Two-sided bounds on the π ionization energies of 4-fluoropyridine

4-Fluoropyridine, C₅H₄FN, is the planar ring N–CH–CH–C(F)–CH–CH, numbered 1 to 6 in that order, with F7 on C4. The ring atoms lie on a circle in the yz plane, with z pointing from its centre to N1 and numbers increasing from +z towards +y, and outside bonds are radial. Its bonds, and their symmetric copies, are N1–C2 = 1.33, C2–C3 = 1.40, C3–C4 = 1.39, C4–F7 = 1.33 and C–H = 1.09 Å. Ĥ is the Coulomb Hamiltonian of 8 π electrons (42 more are frozen) in 7 orbitals: π₁² π₂² π₃² π₄² of Hartree–Fock (RHF) in cc-pVDZ, and the 3 virtual π combinations closest to the STO-3G space. Its rounded integrals define a finite-basis problem, not the continuum one. Energies are in eV, with totals counted from E(RHF) = −345.569 Eh. The Fock levels are π₁ −19.33 (85% on F7), π₂ −14.85 (29% on N1), π₃ −10.38 (29% each on C4 and N1), π₄ −9.80 (26% each on C3 and C5), π₅ 5.57 (35% on C4), π₆ 5.76 (26% each on C2 and C6) and π₇ 11.88. Percentages are uncertified weights of orbitals on atoms and, below, of vectors in excitations i → a of the RHF determinant (only the largest are listed).

ψ is the lowest of 260 ¹A₁ states (in C₂v). Bound the vertical ionization energies I₁ ≤ I₂ ≤ …, counted within each symmetry, to ²A₂ and ²B₁ states of C₅H₄FN⁺ in the same orbitals, with trial spaces of up to n + 1 holes and n particles (1h, 2h1p, …) and sharp floors under higher levels. Bounds are rounded outwards. Widths are taken from the printed bounds; other table entries, intermediate steps and diagnostics use unrounded values.

As exceptions, the intervals for I + ε and comparisons between bounds come from the printed numbers. In the tables, the Ritz value θ₁ is an upper bound, and so is rounded up.

A converged Temple bound fixes ψ's energy at −1.9043. Counted from there, Ritz values θ_j are upper bounds on I_j. Let W be the Gram matrix of their residuals, with W₁₁ = σ₁². Let β_m be level m + 1, rounded down after an untimed diagonalization and proved by a Cholesky factorization, so that I_(m+1) ≥ β_m. If θ_m < β_m, the eigenvalues of the m×m matrix θ_j δ_jk − W_jk/√((β_m − θ_j)(β_m − θ_k)) are lower bounds on I₁ to I_m (Lehmann; Temple for m = 1).

²A₂ has 380 states, beginning with 91% π₄ hole, 47% π₄² → π₆, 35% π₃ π₄ → π₅ and 43% π₃ π₄ → π₅, and β₁ = 16.51, β₂ = 17.88 and β₃ = 18.94. The bare π₄ hole has θ = 9.798 + 1.904, and 27% of its variance is from 2h1p terms; its largest part is 14% π₂ π₃ π₄ → π₅ π₇. At 4h3p, θ₁ = 9.949, θ₂ = 16.541, W₁₁ = 0.8637, W₂₂ = 1.182 and |W₁₂| = 0.1643. Temple gives I₁ ≥ 9.949 − 0.8637/(16.51 − 9.949) ≈ 9.81. For m = 2 the diagonal is 9.949 − 0.8637/7.931 = 9.84 and 16.541 − 1.182/1.339 = 15.66, and the coupling 0.1643/√(7.931×1.339) = 0.0504, so I₁ ≥ 9.83 and I₂ ≥ 15.65.
space | size | ms | θ₁ | σ₁ | I₁ ≥ (m = 1) | I₁ ≥ (m = 2) | I₁ ≥ (m = 3) | I₂ without β₁
1h | 1 | 0.6 | 11.71 | 6.01 | 4.17 | – | – | –
2h1p | 23 | 0.8 | 11.03 | 5.12 | 6.24 | −2642 | – | [7.21, 17.87]
3h2p | 117 | 2 | 10.00 | 1.59 | 9.60 | −8.36 | −2.50 | [9.68, 17.21]
4h3p | 263 | 5 | 9.950 | 0.929 | 9.817 | 9.839 | 9.853 | [15.90, 16.55]
5h4p | 357 | 8 | 9.9321 | 0.0675 | 9.9313 | 9.9315 | 9.9315 | [16.41, 16.53]
6h5p | 379 | 9 | 9.9321 | 0.0183 | 9.9319 | 9.9319 | 9.9319 | [16.5159, 16.5163]
At 4h3p, m = 3 is 1.4 times as tight as Temple. At 2h1p, m = 2 is 550 times looser than Temple.

²B₁ has 404 states, beginning with 89% π₃ hole, 71% π₂ hole, 52% π₃ π₄ → π₆ and 30% π₄² → π₅, and β₁ = 13.54, β₂ = 16.89 and β₃ = 17.85. The bare π₃ hole has θ = 10.378 + 1.904, and 33% of its variance is from 2h1p terms; its largest part is 12% π₃ π₄² → π₆². At 3h2p, Temple gives I₁ ≥ 10.381 − 1.789²/(13.54 − 10.381) ≈ 9.36.
space | size | ms | θ₁ | σ₁ | I₁ ≥ (m = 1) | I₁ ≥ (m = 2) | I₁ ≥ (m = 3) | I₂ without β₁
1h | 3 | 0.9 | 12.29 | 6.26 | −18.87 | −317 | – | [3.78, 16.76]
2h1p | 29 | 1 | 11.41 | 5.10 | −0.77 | 1.15 | – | [6.69, 14.86]
3h2p | 127 | 2 | 10.39 | 1.79 | 9.36 | 9.88 | −18.29 | [12.43, 13.66]
4h3p | 277 | 6 | 10.33 | 1.02 | 9.99 | 10.16 | 10.17 | [13.30, 13.58]
5h4p | 375 | 9 | 10.2992 | 0.135 | 10.2934 | 10.2963 | 10.2966 | [13.5415, 13.5447]
6h5p | 401 | 12 | 10.2989 | 0.0537 | 10.2979 | 10.2984 | 10.2984 | [13.5440, 13.5445]
At 5h4p, m = 3 is 2.2 times as tight as Temple. At 3h2p, m = 3 is 28 times looser than Temple.

The best bounds, including those from β, compare with Koopmans' theorem (ε is the Fock level, as rounded) as follows, for the distinct tabulated levels enclosed to within 2 eV:
state | largest part | I | width/I | Koopmans' −ε | I + ε
1 ²A₂ | 91% π₄ hole | [9.9319, 9.9321] | 0.0020% | 9.80 | [0.1319, 0.1321]
1 ²B₁ | 89% π₃ hole | [10.2984, 10.2989] | 0.0049% | 10.38 | [−0.0816, −0.0811]
2 ²B₁ | 71% π₂ hole | [13.5440, 13.5445] | 0.0037% | 14.85 | [−1.3060, −1.3055]
2 ²A₂ | 47% π₄² → π₆ | [16.5159, 16.5163] | 0.0024% | – | –